Order of two Bloch levels at k = (0, 1, 0) in a base-centred monoclinic lattice with space group C2/c

A particle in the infinite continuum has H = −∇² + V, with

V = −2 C₁ − 1.5 C₂ + 2 C₃
C₁ = cos x cos y
C₂ = cos 2y
C₃ = sin 2y sin z

The coordinates are the phases bᵢ·r of the conventional cell's reciprocal basis, so ∇² = ∂x² + 0.5∂x∂z + 0.75∂y² + 2∂z², with energies in units of ħ²b₁²/2m. Reciprocal vectors G = (h, j, l) have integer entries with h + j even, and |G|² = h² + 0.5hl + 0.75j² + 2l².

At Bloch vector k = (0, 1, 0), sector A is even under (x, y, z) → (−x, y, −z + π) and (−x, −y, −z). Sector B is odd under (−x, −y, −z) and (x, −y, z + π). Bound their lowest levels, E_A and E_B, and Δ = E_B − E_A.

Bounds are rounded outwards (lower ones down, upper ones up). Percentages, and bounds on Δ for this V, come from the printed numbers.

Term by term V ≥ −(2×1 + 1.5×1 + 2×1) = −5.5, and subdividing the cell proves V ≥ v = −4.33.

Sector A has symmetrized waves of kinetic energy 0.75, 1, 2.75, …, of which nine are needed.

function | kinetic energy t | mean square
f₁ = cos y | 0.75 | 1/2
f₂ = cos x | 1 | 1/2
f₃ = sin y sin z | 2.75 | 1/4
f₄ = cos x cos 2y | 4 | 1/4
f₅ = cos 2x cos y | 4.75 | 1/4
f₆ = sin(x − z) sin 2y | 5.5 | 1/4
f₇ = sin(x + z) sin 2y | 6.5 | 1/4
f₈ = cos 3y | 6.75 | 1/2
f₉ = sin 3y sin z | 8.75 | 1/4

C₁f₁ = (1/2) f₂ + (1/2) f₄
C₂f₁ = (1/2) f₁ + (1/2) f₈
C₃f₁ = (1/2) f₃ + (1/2) f₉
Vf₁ = −0.75 f₁ − f₂ + f₃ − f₄ − 0.75 f₈ + f₉
C₁f₂ = (1/2) f₁ + (1/2) f₅
C₂f₂ = f₄
C₃f₂ = −(1/2) f₆ + (1/2) f₇
Vf₂ = −f₁ − 1.5 f₄ − f₅ − f₆ + f₇

So f₁ has energy θ = 0.75 − 0.75 = 0, and squared couplings (after normalization) w₂ = 1² = 1, w₃ = 1²/2 = 0.5, w₄ = 1²/2 = 0.5, w₈ = 0.75² = 0.5625 and w₉ = 1²/2 = 0.5. Orthogonal to f₁ and f₂, H ≥ t + v ≥ 2.75 − 4.33 = −1.58. So E = −2.2 is a lower bound if the Schur complement of H − E on f₁ and f₂ is nonnegative. Each other function lowers that by at most the product of its couplings over t + v − E, which leaves 1/2 × [[a, b], [b, c]], with
a = 2.2 − 0.5/0.62 − 0.5/1.87 − 0.5625/4.62 − 0.5/6.62 ≥ 0.928
c = 3.2 − 1.125/1.87 − 0.5/2.62 − 0.5/3.37 − 0.5/4.37 ≥ 2.144
|b| = |−1 − 0.75/1.87| ≤ 1.402
As a > 0 and ac ≥ b², E_A ≥ −2.2. From above, f₁ + u f₂ has energy (−2 u + u²)/(1 + u²), and u = 0.62 gives E_A ≤ −0.61.

Sector B starts at t = 0.75, 2.5, 2.75, …, of which eleven are needed.

function | t | mean square
g₁ = sin y | 0.75 | 1/2
g₂ = sin(x − z) | 2.5 | 1/2
g₃ = cos y sin z | 2.75 | 1/4
g₄ = sin(x + z) | 3.5 | 1/2
g₅ = cos x sin 2y | 4 | 1/4
g₆ = sin(x − z) cos 2y | 5.5 | 1/4
g₇ = sin(x + z) cos 2y | 6.5 | 1/4
g₈ = sin 3y | 6.75 | 1/2
g₉ = cos 3y sin z | 8.75 | 1/4
g₁₀ = sin y cos 2z | 8.75 | 1/4
g₁₁ = sin 3y cos 2z | 14.75 | 1/4

C₁g₁ = (1/2) g₅
C₂g₁ = −(1/2) g₁ + (1/2) g₈
C₃g₁ = (1/2) g₃ − (1/2) g₉
Vg₁ = 0.75 g₁ + g₃ − g₅ − 0.75 g₈ − g₉
C₁g₃ = −(1/4) g₂ + (1/4) g₄ − (1/4) g₆ + (1/4) g₇
C₂g₃ = (1/2) g₃ + (1/2) g₉
C₃g₃ = (1/4) g₁ + (1/4) g₈ − (1/4) g₁₀ − (1/4) g₁₁
Vg₃ = 0.5 g₁ + 0.5 g₂ − 0.75 g₃ − 0.5 g₄ + 0.5 g₆ − 0.5 g₇ + 0.5 g₈ − 0.75 g₉ − 0.5 g₁₀ − 0.5 g₁₁

Here θ = 0.75 + 0.75 = 1.5, and w₃ = 1²/2 = 0.5, w₅ = 1²/2 = 0.5, w₈ = 0.75² = 0.5625 and w₉ = 1²/2 = 0.5. Keeping g₁ and g₃, with E = −2 below 2.5 − 4.33:
a = 3.5 − 0.5/1.67 − 0.5625/4.42 − 0.5/6.42 ≥ 2.995
c = 2 − 0.25/0.17 − 0.25/1.17 − 0.125/3.17 − 0.125/4.17 − 0.25/4.42 − 0.40625/6.42 − 0.125/12.42 ≥ 0.116
|b| = |0.5 + 0.375/4.42 − 0.375/6.42| ≤ 0.527
As a > 0 and ac ≥ b², E_B ≥ −2. From above, g₁ + u g₃ has energy (1.5 + u + u²)/(1 + 0.5 u²), and u = −1 gives E_B ≤ 1.00.

So far −1.39 ≤ Δ ≤ 3.2, which leaves the order open. Now let P project on a sector's n functions of least kinetic energy, listed above or not. Ritz's upper bound ignores the rest. Schur's lower bound keeps the couplings to them, but lowers V to −4.33 among them. Aronszajn's lowers W = V + 4.33 ≥ 0 to WP(PWP)⁻¹PW, and also bounds the second level, which Temple's inequality needs.

sector | n | Ritz (upper) | Schur | Aronszajn | Temple | (upper − best lower)/splitting | time
A | 1 | 0.00 | −3.66 | −3.35 | no bound | 238% | 4 ms
A | 3 | −0.70 | −1.93 | −1.63 | −3.51 | 66% | 4 ms
A | 7 | −1.05 | −1.33 | −1.29 | −1.67 | 17% | 4 ms
A | 17 | −1.192 | −1.208 | −1.206 | −1.261 | 1.0% | 5 ms
A | 39 | −1.2024 | −1.2036 | −1.2036 | −1.2112 | 0.085% | 8 ms
A | 86 | −1.2033609 | −1.2033676 | −1.2033674 | −1.2034549 | 0.00046% | 19 ms
B | 1 | 1.50 | −1.84 | −1.84 | no bound | 238% | 5 ms
B | 3 | 0.89 | −1.14 | −0.90 | no bound | 127% | 4 ms
B | 7 | 0.51 | −0.20 | −0.04 | −3.40 | 39% | 5 ms
B | 16 | 0.240 | 0.185 | 0.191 | −0.121 | 3.5% | 5 ms
B | 36 | 0.2039 | 0.2016 | 0.2017 | 0.1766 | 0.16% | 8 ms
B | 81 | 0.202090 | 0.202077 | 0.202077 | 0.201778 | 0.00092% | 17 ms

Hence 1.4054379 ≤ Δ ≤ 1.4054574, and A is lower. Among all the levels at this k (uncertified), E_A is band 1 and E_B is band 2.

First-order perturbation theory gives Δ = 1.5. Second order gives 0 − 1/0.25 − 0.5/2 − 0.5/3.25 − 0.5625/6 − 0.5/8 ≈ −4.5601 for A, which is provably too low, by about 239% of |Δ|. For B it gives 1.5 − 0.5/2 − 0.5/3.25 − 0.5625/6 − 0.5/8 ≈ 0.9399, which is provably too high, by about 52% of |Δ|.

By Hellmann–Feynman, ⟨C⟩ is a level's slope in that term's amplitude. The means in the converged states are uncertified, and the last column is proved.

term | mean in f₁ | in state A | in g₁ | in state B | Δ without the term
C₁ | 0 | 0.64 | 0 | 0.51 | [1.07, 1.08]
C₂ | 1/2 | 0.56 | −1/2 | 0.25 | [0.674, 0.675]
C₃ | 0 | −0.16 | 0 | −0.45 | [1.92, 1.93]